One biased qubit and two modes with tilted coupling

With Pauli matrices X, Y, Z and untruncated oscillators a and b, in units of a's quantum,
H = 0.5X + Z + a†a + b†b + (X + 0.5Z)(a + a†) + (0.4X + 0.2Z)(b + b†).
Bound the ground energy E from below, by sums of squares and by constraints on the ground state's moments.

Bounds are rounded outwards (lower ones down, upper ones up). Gaps and percentages come from the printed numbers, unless stated otherwise.

H is real. A Ritz state with up to 16 quanta gives E ≤ −2.4108097, which is S ≈ 1.29 below the uncoupled level at −1.118. Dropping the squares A†A with A = X + 0.5Z + a and A†A with A = 0.4X + 0.2Z + b leaves −1.45 + 0.5X + Z, so E ≥ −2.5681, a gap of 0.12 S.

Any other squares A†A may be dropped too, if what remains acts on the qubit alone. Letting A combine a, a†, b, b† and qubit operators of the same symmetry gives −2.4240, closing 92% of that gap. Further terms in A, the best pair first, with the runners-up in brackets:
Xa and Xa†: −2.4172, 96% closed (in their place, the pair with Za would reach about −2.4212 and that with Zb −2.4235).
iYa and iYa†: −2.4125, 99% closed (in their place, the pair with Xb would reach about −2.4145 and that with Za −2.4145).
Xb and Xb†: −2.41116, 99.8% closed (in their place, the pair with Za would reach about −2.41148 and that with iYb −2.41150).

Pruned and rounded, such a certificate is H = R + Σ Qᵢⱼvᵢ†vⱼ, with Q positive semidefinite and given by its lower triangle:
v = (X, iY, Z, a, a†, b, b†),
Q = [1.35; −0.5, 0.505; 0.358, 0.25, 0.554; 0.929, −0.087, 0.554, 0.984; 0.071, −0.087, −0.054, 0, 0.016; 0.371, −0.035, 0.222, −0.006, 0, 0.997; 0.029, −0.035, −0.022, 0, 0.006, 0, 0.003].
Expanding reproduces H's terms with oscillators, here up to adjoints:
Xa: 0.929 + 0.071 = 1
Za: 0.554 − 0.054 = 0.5
Xb: 0.371 + 0.029 = 0.4
Zb: 0.222 − 0.022 = 0.2
a†a: 0.984 + 0.016 = 1
b†b: 0.997 + 0.003 = 1
iYa: 0.087 − 0.087 = 0
iYb: 0.035 − 0.035 = 0
b†a: −0.006 + 0.006 = 0
What remains is R = −2.428, so E ≥ −2.428. This short version closes 89% of the first gap.

Allowing every A that is linear in the oscillators is the same as minimizing ⟨H⟩ over moments of degree 2 with all ⟨A†A⟩ ≥ 0, and gives −2.410840. An eigenstate also has ⟨[H, O]⟩ = 0, which that optimum violates. Of the most violated cases, these four gain most, with shares from unrounded bounds:
[H, Za] = −0.5 − iY − iYa − Za − 2i(Ya² + Ya†a) − 0.8i(Yab + Yb†a) has the mean 0.0070. Imposed alone, it closes 18% of what is left.
[H, Xa] = −1 + 0.5iY − Xa + 2iYa + i(Ya² + Ya†a) + 0.4i(Yab + Yb†a) has the mean −0.0034. Imposed alone, it closes 8.8% of what is left.
[H, Zb] = −0.2 − 0.4iY − iYb − Zb − 2i(Yab + Ya†b) − 0.8i(Yb² + Yb†b) has the mean 0.0028. Imposed alone, it closes 3.7% of what is left.
[H, iYa] = 0.5X − Z + 2Xa − iYa − Za + Xa² + Xa†a − 2(Za² + Za†a) + 0.4(Xab + Xb†a) − 0.8(Zab + Zb†a) has the mean 0.0078. Imposed alone, it closes 3.4% of what is left.
A ground state has ⟨O†[H, O]⟩ ≥ 0 as well, since O cannot lower its energy. The cases that limit the fourth moments are
O = a²: ⟨2Xa†²a + Za†²a + 2a†²a²⟩ ≤ 0.
O = ab: ⟨0.4Xa†b†a + 0.2Za†b†a + Xa†b†b + 0.5Za†b†b + 2a†b†ab⟩ ≤ 0.
O = b²: ⟨0.8Xb†²b + 0.4Zb†²b + 2b†²b²⟩ ≤ 0.

In the table O runs over the products whose commutator fits the degree, and ⟨Oᵢ†[H, Oⱼ]⟩ is a positive matrix. A row keeps the bound from a subset of its constraints if that came out higher.
constraints | moments | lower bound | gap/S | time
degree 2: squares | 32 | −2.410840 | 2.3e-5 | 10 ms
and [H, O] | 32 | −2.410825 | 1.2e-5 | 10 ms
and O†[H, O] | 32 | −2.410825 | 1.2e-5 | 20 ms
degree 4: squares alone | 145 | −2.410840 | 2.3e-5 | 60 ms
and O†[H, O] for O = a², ab, b² | 145 | −2.4108192 | 7.4e-6 | 70 ms
and [H, O] | 145 | −2.4108141 | 3.4e-6 | 90 ms
and O†[H, O] | 145 | −2.4108141* | 3.4e-6 | 0.1 s
*Proved, but the solver was too inaccurate to tell whether these constraints give more.
Squares of degree 4 alone gain nothing, as their quartic terms cannot cancel. The solver's residuals are bounded with the ground state's ‖aᵏψ‖ ≤ 1.5ᵏ and ‖bᵏψ‖ ≤ 0.6ᵏ, which follow from taking those powers for O. Maximizing ⟨H⟩ under the last row's constraints gives E ≤ −2.410798 with no trial state.

With ⟨H⟩ held below the Ritz bound, the sixth row encloses these moments of the equal mixture of ground states:
moment | first row's optimum (uncertified) | proved
⟨X⟩ | −0.786 | [−0.7859, −0.7857]
⟨Z⟩ | −0.614 | [−0.6137, −0.6135]
⟨Xa⟩ | −0.880 | [−0.8800, −0.8799]
⟨Za⟩ | −0.646 | [−0.6465, −0.6464]
⟨Xb⟩ | −0.352 | [−0.3520, −0.3519]
⟨Zb⟩ | −0.259 | [−0.2586, −0.2585]
⟨a²⟩ | 1.203 | [1.2031, 1.2032]
⟨a†a⟩ | 1.195 | [1.1956, 1.1957]
⟨b†b⟩ | 0.191 | [0.1912, 0.1914]